Stretching zero-point energy of BrOI

Consider the 2 bonds of BrOI, leaving out all other motion: 1 is O–Br (1.848 Å, a = 1.9 Å⁻¹); 2 is O–I (2.012 Å, a = 1.81 Å⁻¹). With Δrᵢ a bond's extension and aᵢ its Morse parameter, let xᵢ = aᵢΔrᵢ ∈ ℝ, pᵢ = −i∂/∂xᵢ and yᵢ = 1 − exp(−xᵢ). Wilson's kinetic matrix and B3LYP/def2-TZVPP force constants, rounded and without couplings under 0.4%, give symmetric matrices g and f. In cm⁻¹, H = p·gp + y·fy, with

p·gp = 4.58p₁² + 3.89p₂² − 3.3p₁p₂,
y·fy = 19300y₁² + 18900y₂² + 6600y₁y₂.

Bound its lowest eigenvalue E. All claims are about this model, not about experiment.

Bounds, including any figure marked "at least" or "at most", are rounded outwards (lower ones down, upper ones up); within lower bounds, ε and d·η/2 are rounded up, and the bonds' energies down, while the full N is shrunk slightly. The percentages below come from the printed numbers.

Uncoupled, each bond would be a Morse oscillator with energy √(gᵢᵢfᵢᵢ) − gᵢᵢ/4, in all 296.166 + 270.175 = 566.341. Since |2gᵢⱼpᵢpⱼ| ≤ ε(gᵢᵢpᵢ² + gⱼⱼpⱼ²) for ε = |gᵢⱼ|/√(gᵢᵢgⱼⱼ), and likewise for f, paying for the cross terms leaves the shares (0.609, 0.609) of the gᵢᵢ and (0.827, 0.827) of the fᵢᵢ. So E ≥ 210.29 + 191.83 = 402.12, and with one quantum in bond 2 the next level is at least 782.24.

Completing a square with any vector field F(x) gives p·gp ≥ div F − F·g⁻¹F. Take F = N(y − η) for a matrix N with diagonal d, so that div F = Σdᵢ(1 − yᵢ), and put η = f⁻¹d/2. What remains is a quadratic form, and

E ≥ tr N − d·η/2 whenever f − Nᵀg⁻¹N ⪰ 0.

For N = diag(252.7, 227.8) that matrix has the pivots 2840, 2.58, and E ≥ 480.5 − 1.30. The choice N = √(gf) makes the matrix vanish. Its trace is half the sum of the harmonic frequencies 475.5, 614.8, which before their rounding is at least 545.155. It has d = (286.22, 258.94) and η = (0.00644, 0.00573), whose unrounded values give d·η/2 ≤ 1.663. A rounded version that passes the test exactly is N = [286.21, −29.48; −34.87, 258.93], which gives 543.477.

From above, take the product of exp(−bᵢ(1 − mᵢ)xᵢ + bᵢyᵢ), with b = (64.92, 69.7) and means ⟨y⟩ = m = (0.00668, 0.00601). Its energy is 282.43 (kinetic) + 282.42 (variances) + 1.81 (m·fm). Ritz's method multiplies it by polynomials in y. Each distance below is to the best opposite bound, 543.5631 or 543.5661, relative to the anharmonic correction 1.663.

method | bound | distance | time
N diagonal | ≥ 479.20 | 3870% | 20 ms
N full (4 entries) | ≥ 543.492 | 4.5% | 3 ms
degree 0 (1 function) | ≤ 566.7 | 1390% | 10 ms
degree 2 (6 functions) | ≤ 544.7 | 68% | 10 ms
degree 4 (15 functions) | ≤ 543.625 | 3.7% | 10 ms
degree 6 (28 functions) | ≤ 543.5693 | 0.37% | 20 ms
degree 8 (45 functions) | ≤ 543.5661 | 0.18% | 10 ms

Temple's inequality, with the variance 0.7005 at degree 8 and the next level's bound 782.24, gives E ≥ 543.5631. That beats the full N. So 543.5631 ≤ E ≤ 543.5661 for BrOI, and the uncoupled value is too high by at least 22.

Relative to the diagonal, bonds 1 and 2 are coupled by −0.391 in g and 0.173 in f, and their y's have correlation −0.284 in the Ritz state. Ignoring it costs at most 65 from below (N diagonal) and at most 24 from above (a product).

Gaps and ratios use the printed bounds unless stated. Intermediate decimals and uncertified values are each rounded from full precision. The final lower bound is from Temple's inequality. The rounded N that is printed proves less.